Free energy of the Ising model with couplings of both signs on the hexagonal close-packed lattice with two types of bond

The infinite hexagonal close-packed lattice has sites A and B in each cell (x,y,z). With a bare letter meaning cell 0, the bonds of type 1 are the translates of A–A(1,0,0), A–A(0,1,0), A–A(1,−1,0), A–B, A–B(1,0,0), A–B(0,1,0), B–B(1,0,0), B–B(0,1,0) and B–B(1,−1,0); those of type 2 are the translates of A–B(0,0,−1), A–B(1,0,−1) and A–B(0,1,−1). Each site has a spin + or −, and δᵢⱼ is 1 for equal spins and 0 otherwise. The Boltzmann weight has a factor (8/7)^δᵢⱼ for each bond of type 1 and (3/4)^δᵢⱼ for each bond of type 2. Up to a shift of the energy's zero, that is H = −ΣJσᵢσⱼ with βJ₁ = 0.067 and βJ₂ = −0.144. Z sums these weights on a box of N sites with free boundaries. Bound p = lim (ln Z)/N, which is −βf per site.

Bounds are rounded outwards (lower ones down, upper ones up), and the gaps between them come from the printed numbers.

Label sublattices by z mod 2, and give the states +, − independent probabilities (1/3, 2/3) on A₀ and B₀; (2/3, 1/3) on A₁ and B₁. By Gibbs–Bogoliubov, p is at least any state's entropy plus its mean log weight, here 0.6365 + (5/2) ln(8/7) + (2/3) ln(3/4), so p ≥ 0.7785.

Order the sites by z, then y, then x, then letter, and write the weight as a product of one factor W per site, which depends on that site and on a few earlier ones, its shield. Summing over the last site turns its W into a number R(shield), and so on backwards, so each site multiplies Z by between min R and max R. Moving a positive factor from some sites in one W to their translates in another leaves p unchanged, and can make R more even. Each site is numbered 0, and its shield 1, 2, … is the first k of its list.
A: A(−1,0,0), A(1,−1,0), A(0,−1,0), B(0,1,−1), B(1,0,−1), B(0,0,−1), B(1,1,−1), B(1,−1,0), B(0,2,−1), B(−1,2,−1), B(−1,1,−1), B(2,0,−1), B(−1,0,0), B(2,−1,0)
B: A, B(−1,0,0), A(−1,0,0), B(1,−1,0), B(0,−1,0), A(0,−1,0), B(2,−1,0), A(1,−1,0), B(−1,−1,0), B(1,−2,0), B(−2,0,0), B(0,1,−1), B(−1,1,−1), B(−1,2,−1)
Shield states are listed up to reversing all spins.

With nothing moved, only the sites that interact with site 0 matter.
A: W = (8/7)^(δ₀₁ + δ₀₂ + δ₀₃) · (3/4)^(δ₀₄ + δ₀₅ + δ₀₆). The 32 sums run from R(+++++−) = 0.840 + 0.750 = 1.590 to R(+++−−−) = 1.493 + 0.422 = 1.915.
B: W = (8/7)^(δ₀₁ + δ₀₂ + δ₀₃ + δ₀₄ + δ₀₅ + δ₀₆), so R(++++++) = 2.228 + 1 = 3.228, R(+++++−) = R(++++−+) = R(+++−++) = R(++−+++) = R(+−++++) = R(+−−−−−) = 1.950 + 1.143 = 3.093, R(+++−−−) = R(++−+−−) = R(++−−+−) = R(++−−−+) = R(+−++−−) = R(+−+−+−) = R(+−+−−+) = R(+−−++−) = R(+−−+−+) = R(+−−−++) = 2×1.4927 ≈ 2.985, and otherwise R = 3.012.
Hence, rounding outwards, 1.589 × 2.985 ≤ e^(2p) ≤ 1.915 × 3.229, and 0.778 ≤ p ≤ 0.911.

At k = 6, move factors from 1,6 of A to 0,5 of A; 2,5 of A to 0,4 of A; 4,5 of A to 0,4 of B; 4,6 of A to 0,5 of B and 5,6 of A to 0,2 of B.
A: W = (8/7)^(δ₀₁ + δ₀₂ + δ₀₃) · (3/4)^(δ₀₄ + δ₀₅ + δ₀₆) · (25/26)^(δ₀₅ − δ₁₆) · (21/22)^(δ₀₄ − δ₂₅) · (19/20)^δ₄₅ · (20/21)^δ₄₆ · (15/16)^δ₅₆. The 32 sums run from R(+−−−+−) = 0.785 + 0.668 = 1.453 to R(+−+−−+) = 1.014 + 0.611 = 1.625.
B: W = (8/7)^(δ₀₁ + δ₀₂ + δ₀₃ + δ₀₄ + δ₀₅ + δ₀₆) · (20/19)^δ₀₄ · (21/20)^δ₀₅ · (16/15)^δ₀₂. The 32 sums run from R(+++−−−) = 1.592 + 1.650 = 3.242 to R(++++++) = 2.627 + 1 = 3.627.
Hence, rounding outwards, 1.452 × 3.242 ≤ e^(2p) ≤ 1.625 × 3.627, and 0.774 ≤ p ≤ 0.887.

Next, arbitrary moved factors are optimized for each side separately, the lower one by a local search. The upper bound is then the Markov entropy decomposition, which replaces the entropy per site by that of a site given its shield. Gaps are relative to Δ = p − 0.7778, the gain over uniformly random states, which is 0.0357 at the midpoint of the best bounds.
k | shield states | p ≥ | p ≤ | gap/Δ | time
6 | 64 | 0.784 | 0.853 | 193% | 0.1 s
7 | 128 | 0.785 | 0.845 | 168% | 0.2 s
8 | 256 | 0.789 | 0.843 | 151% | 0.2 s
9 | 512 | 0.791 | 0.838 | 132% | 0.3 s
10 | 1,024 | 0.793 | 0.836 | 120% | 0.7 s
11 | 2,048 | 0.796 | 0.832 | 101% | 2 s
12 | 4,096 | 0.800 | 0.828 | 78% | 5 s
13 | 8,192 | 0.801 | 0.826 | 70% | 13 s
14 | 16,384 | 0.802 | 0.825 | 64% | 37 s

The Bethe approximation, 0.8033, is not excluded by the bounds. At k = 9, the upper bound is 0.911 with nothing moved, no better with one-site factors, 0.839 with pairs, no better with triples and 0.838 with four-site factors, as with all factors.

The local distribution that attains the k = 14 upper bound has, uncertified, ⟨δᵢⱼ⟩ = 0.612 on type 1 and ⟨δᵢⱼ⟩ = 0.366 on type 2, against 0.556 and 0.444 in the product state. With the weight (3/4)^(δᵢⱼ) changed to w^(δᵢⱼ), the bounds on p are these.
w | product state ≥ | k = 9 ≥ | k = 9 ≤
2/5 | 0.621 | 0.473 | 0.639
3/5 | 0.679 | 0.659 | 0.738
2/3 | 0.715 | 0.718 | 0.781
3/4 | 0.778 | 0.791 | 0.838
4/5 | 0.826 | 0.834 | 0.873
5/6 | 0.856 | 0.862 | 0.896
10/11 | 0.922 | 0.926 | 0.949